Relaxation rate of a birth–death process with stimulated and spontaneous emission

A count n = 0, 1, 2, … rises by one at rate b(n) = 4n²/(n² + 4) + 0.25(n + 1) (cooperative self-activation + stimulated and spontaneous emission) and falls by one at rate d(n) = 2n (decay). Bound the generator's gap Δ, with no cut-off on n.

Bounds are rounded outwards (lower ones down, upper ones up), and the constant B in Hardy's inequality is rounded up. Percentages come from the printed bounds.

For any observable f, the differences f(n+1) − f(n) decay under a tridiagonal matrix whose row n is −d(n), a(n) = b(n) + d(n+1), −b(n+1). Constants drop out, so its lowest level is Δ. A positive trial vector with successive ratios v(n) gives Chen's Barta-type bound Δ ≥ inf κ(n), κ = a(n) − d(n)/v(n−1) − b(n+1)v(n).
With v = 1, κ = (7n⁴ + 14n³ + 63n² − 72n + 76)/[4(n² + 2n + 5)(n² + 4)], and runs 0.95, 0.55, 51/52, 1.32, 1.50, 1.60, …. Its least value is at n = 1, so Δ ≥ 11/20.

From π(n+1)/π(n) = b(n)/d(n+1), the equilibrium π runs 0.834, 0.104, 0.034, 0.016, 0.0073, 0.0033, …, with median 0. Hardy's inequality gives Δ ≥ 1/(4B), where B is the largest product of a tail's probability and the resistance Σ1/(πb) between it and the median. From the unrounded π, the largest is 0.1663 × 4.798 for n ≥ 1. So Δ ≥ 1/(4 × 0.798) ≥ 0.313.

To force κ ≥ x, take p(n) = b(n+1)v(n) from the pivots p(n) = a(n) − x − b(n)d(n)/p(n−1):
n | b | d | a | p at x = 0.92, rounded down | at 0.93, up
0 | 0.25 | 0 | 2.25 | 1.33 | 1.32
1 | 1.3 | 2 | 5.3 | 2.42 | 2.41
2 | 2.75 | 4 | 8.75 | 3.28 | 3.26
3 | 49/13 | 6 | 153/13 | 3.95 | 3.91
4 | 4.45 | 8 | 14.45 | 4.51 | 4.42
5 | 287/58 | 10 | 983/58 | 5.05 | 4.83
6 | 5.35 | 12 | 19.35 | 5.71 | 5.13
7 | 302/53 | 14 | 1150/53 | – | 5.22
8 | 409/68 | 16 | 1633/68 | – | 4.65
9 | 1073/170 | 18 | 4473/170 | – | 0.95
10 | 343/52 | 20 | 1487/52 | – | −111
As p(6) ≥ b(7), continue with v = 1. Then κ(7 + j) − 0.92 ≥ (83j⁴ + 2490j³ + 28635j² + 146200j + 275132)/[100(j² + 14j + 53)(j² + 16j + 68)] ≥ 0, so Δ ≥ 0.92. The pivot −111 shows that a finite block has a level at or below 0.93, so Δ ≤ 0.93.

The same two tests, with x optimized:
pivots kept | tail v | Δ ≥ | Δ ≤ | width over the best upper bound | seconds
2 | 1 | 0.780 | 1.56 | 84% | 0.2
4 | 1 | 0.879 | 1.09 | 23% | 0.2
6 | 1 | 0.9186 | 0.960 | 4.5% | 0.2
8 | 1 | 0.92440 | 0.9307 | 0.68% | 0.2
10 | 1 | 0.925025 | 0.92576 | 0.079% | 0.2
12 | 1 | 0.925080 | 0.925150 | 0.0076% | 0.2
14 | 1 | 0.925084 | 0.925091 | <0.001% | 0.2

So 0.925084 ≤ Δ ≤ 0.925091, a width of under 0.001% of the upper bound. Hardy reaches 34% of that bound, and v = 1 reaches 59%. The test function n has ⟨b⟩/Var n ≈ 0.556/0.594, about 1.01 times that bound (uncertified).